Critical couplings of the well r⁴e^(−r²) in four dimensions, from Birman–Schwinger traces

In the continuum in four dimensions, H = −∇² − g v(r) (ħ = 1, mass ½), with v(r) = r⁴e^(−r²). Bound states with ℓ = 0 appear at couplings g₁ < g₂ < …. Bound the first two from the sums Tₙ = Σⱼ gⱼ⁻ⁿ, then repeat for ℓ = 1 and for ℓ = 2.

Bounds are rounded outwards (lower ones down, upper ones up). Percentages come from the printed numbers.

At zero energy the radial function is f, with f″ + 3f′/r = −g v f and f(0) = 1. It decays when the Jost function D(g) = f(∞) vanishes. Expanding f = Σ(−g)ⁿfₙ gives f₀ = 1 and fₙ₊₁(r) = ∫₀^r s v(s) [1 − (s/r)²] fₙ(s) ds/2, and these nested integrals were enclosed with piecewise Taylor polynomials in 0.2 s. With D = Σ(−g)ⁿdₙ:

d₁ = ∫ r v dr/2 = 1/2 = 0.5
d₂ ≈ 0.05468750, d₃ ≈ 0.002555941, d₄ ≈ 0.00006595659, d₅ ≈ 1.077610×10⁻⁶

Decimals are shown rounded, and later steps use unrounded values. D is the determinant Π(1 − g/gⱼ) of a positive kernel, so T₁ = d₁, T₂ = d₁T₁ − 2d₂, and so on by Newton's identities:

T₂ ≈ 0.2500000 − 0.1093750 ≈ 0.1406250
T₃ ≈ 0.07031250 − 0.02734375 + 0.007667824 ≈ 0.05063657
T₄ ≈ 0.02531829 − 0.007690430 + 0.001277971 − 0.0002638263 ≈ 0.01864200
T₅ ≈ 0.006883652

Positivity means Tₙ^(−1/n) < g₁ < Tₙ₋₁/Tₙ. By Bonferroni's inequalities, the first zero of D cut off at order n is a lower bound for odd n and an upper one for even n. A validated node count gives 2.7067279 < g₁ < 2.7067280, and brackets give each printed bound's relative error, from the middle of that interval.

n | Tₙ^(−1/n) | Tₙ₋₁/Tₙ | zero at order n
1 | 2.00 (26%) | none | 2.00 (26%)
2 | 2.666 (1.5%) | 3.56 (32%) | 2.96 (9.4%)
3 | 2.7029 (0.14%) | 2.778 (2.6%) | 2.693 (0.51%)
4 | 2.70630 (0.016%) | 2.7163 (0.35%) | 2.70733 (0.022%)
5 | 2.706675 (0.0020%) | 2.7082 (0.054%) | 2.706709 (0.00070%)

Four traces also define a 2×2 Ritz problem, (T₁ − gT₂)(T₃ − gT₄) = (T₂ − gT₃)², or g² − 38.28565g + 96.45045 = 0. Its roots G₁ ≈ 2.71123 and G₂ ≈ 35.574 give g₁ ≤ 2.7113, 2.1 times closer than T₃/T₄, and g₂ ≤ 35.6. Taking G₂⁻⁴ ≈ 6.24×10⁻⁷ out of T₄ raises that trace's bound from 2.706305 to g₁ ≥ 2.706328, which removes 5.4% of its error. Taking G₁⁻² ≈ 0.13604 out of T₂ gives g₂ ≥ 14.7, which is 15% below the node count's g₂ ≈ 17.231.

For ℓ = 1, the kernel is [1 − (s/r)⁴]/4:
d₁ = ∫ r v dr/4 = 1/4 = 0.25
d₂ ≈ 0.01953125, d₃ ≈ 0.0007354360, d₄ ≈ 0.00001622424
T₂ ≈ 0.06250000 − 0.03906250 ≈ 0.02343750
T₃ ≈ 0.005859375 − 0.004882813 + 0.002206308 ≈ 0.003182870
T₄ ≈ 0.0007957176 − 0.0004577637 + 0.0001838590 − 0.00006489695 ≈ 0.0004569160
Then g² − 68.52877g + 426.0755 = 0, so 6.8400 ≤ g₁ ≤ 6.916 and, from T₂, 19.8 ≤ g₂ ≤ 61.7.

For ℓ = 2, the kernel is [1 − (s/r)⁶]/6:
d₁ = ∫ r v dr/6 = 1/6 ≈ 0.1666667
d₂ ≈ 0.01005096, d₃ ≈ 0.0003143564, d₄ ≈ 6.013091×10⁻⁶
T₂ ≈ 0.02777777778 − 0.02010192129 ≈ 0.007675856
T₃ ≈ 0.0012793094 − 0.0016751601 + 0.0009430692 ≈ 0.0005472185
T₄ ≈ 0.00009120308 − 0.00007714973 + 0.00005239273 − 0.00002405236 ≈ 0.00004239372
Then g² − 110.3716g + 1243.616 = 0, so 12.393 ≤ g₁ ≤ 12.74 and, from T₂, 25.7 ≤ g₂ ≤ 97.7.

In these two cases node counts give g₁ ≈ 6.8498 and 12.451, and g₂ ≈ 24.989 and 34.214, so g₂/g₁ goes from 6.37 to 3.65 and 2.75. Bargmann's 1/T₁ now falls short of g₁ by 42% and 52%, and T₂^(−1/2) by 4.6% and 8.3%. Since 12.74 < 14.7, the first ℓ = 2 level binds before the second ℓ = 0 level.